¹⁹⁶Pb in the i13/2–p3/2–f5/2–p1/2 shell model with a quadrupole force

¹⁹⁶Pb is modelled as 14 neutrons outside an inert ¹⁸²Pb core, in the finite basis of the orbits 0i13/2, 2p3/2, 1f5/2 and 2p1/2 at ε = 0, 0.7, 1 and 1.6 MeV. They interact only through the force −0.006 MeV·(r₁r₂/b²)² P₂(cos θ₁₂) between distinct nucleons, for oscillator orbitals of length b. Bound the ground-state energy E, the lowest of 465,176 levels.

After allowing for any numerical error, bounds are rounded outwards (lower ones down, upper ones up). Gaps come from the printed numbers.

Some diagonal elements of the interaction V, in MeV:
i13/2–i13/2, J = 0, 2, 4, 6, 8, 10, 12: −0.083, −0.068, −0.037, 0.002, 0.034, 0.040, −0.004
i13/2–p3/2, J = 5…8: −0.036, 0.022, 0.034, −0.023
i13/2–f5/2, J = 4…9: −0.051, −0.010, 0.022, 0.037, 0.022, −0.033
p3/2–p3/2, J = 0, 2: −0.051, 0.030
p3/2–f5/2, J = 1…4: −0.037, −0.002, 0.040, −0.009
f5/2–f5/2, J = 0, 2, 4: −0.058, −0.006, 0.029
Between J = 0 pairs in i13/2, p3/2, f5/2, p1/2, V ≈ [−0.083, 0, 0, 0; 0, −0.051, −0.015, −0.072; 0, −0.015, −0.058, −0.075; 0, −0.072, −0.075, 0].

Average over all determinants of (i13/2)¹⁴. Pair counts times means of the unrounded V are 91·0.0064 for i13/2–i13/2. With Σε = 0, this centroid gives E ≤ 0.59.

H is the sum over 91 pairs of V + (ε₁ + ε₂)/13, whose lowest eigenvalues are at least −0.084 (J = 0⁺), −0.069 (J = 2⁺), −0.037 (J = 4⁺) and −0.005 (J = 12⁺). So E ≥ 91·(−0.084) ≥ −7.65. By Yang's bound one pair state holds at most 14·14/(2·26) = 49/13 pairs, so filling the multiplets gives E ≥ (49/13)·(−0.084) + (245/13)·(−0.069) + (441/13)·(−0.037) + (448/13)·(−0.005) ≥ −3.05.

Minimizing ⟨H⟩ over two-body density matrices that obey necessary conditions gives a lower bound. Coupled to good angular momentum, the matrix has 67 entries. D, Q and G require ⟨O†O⟩ ≥ 0 for O = aa, a†a† and a†a, and T1 and T2 require ⟨O†O + OO†⟩ ≥ 0 for a†a†a† and a†a†a, in blocks labelled by the rank and parity of O. Where a row's optimum clearly violates a block not yet imposed, one is named.
conditions | blocks, largest size | E ≥ | gap | violated eigenvalue | time
D | 15, 6 | −7.5601 | 5654% | G(1⁺): −12 | 30 ms
DQ | 30, 6 | −1.1812 | 1224% | G(1⁺): −5.0 | 50 ms
DG | 35, 9 | 0.5815 | 0.069% | – | 70 ms
DQG | 50, 9 | 0.5815 | 0.069% | – | 90 ms
+T1 | 80, 16 | 0.5815 | 0.069% | – | 0.2 s
+T2 | 115, 50 | 0.5815 | 0.069% | – | 0.9 s
From above, Hartree–Fock (0.2 s) gives 0.5816, seniority 0 (24 states, 20 ms) gives 0.5816 and diagonalization in the better parity sector (232,656 states, 25 s) gives 0.5816. So 0.5815 ≤ E ≤ 0.5816 MeV, with the lower bound from the DG row, whose own certificate isn't printed. Gaps to that upper bound are shares of 0.144 MeV, the depth of V's lowest eigenvalue.

The orbits' occupations (uncertified), and the number of pairs in the fullest J = 0 state, with I the total spin:
optimum | i13/2 | p3/2 | f5/2 | p1/2 | pairs | ⟨I²⟩
DQ | 8.17 | 2.00 | 3.00 | 0.83 | 32.25 | −3177.5
DQG | 14.00 | <0.001 | <0.001 | <0.001 | 1.00 | 0.0
+T1 | 14.00 | <0.001 | <0.001 | <0.001 | 1.00 | 0.0
+T2 | 14.00 | <0.001 | <0.001 | <0.001 | 1.00 | 0.0
Hartree–Fock | 14.00 | 0 | 0 | 0 | 1.00 | 0
seniority 0 | 14.00 | 0 | 0 | 0 | 1.00 | 0
diagonalization | 14.00 | <0.001 | <0.001 | 0 | 1.00 | 0.0

With ⟨H⟩ ≤ 0.59 added, the last rung proves that the lowest state has, on average, 13.98 to 14.00 nucleons in i13/2, 0.00 to 0.02 in p3/2, 0.00 to 0.02 in f5/2 and 0.00 to 0.01 in p1/2.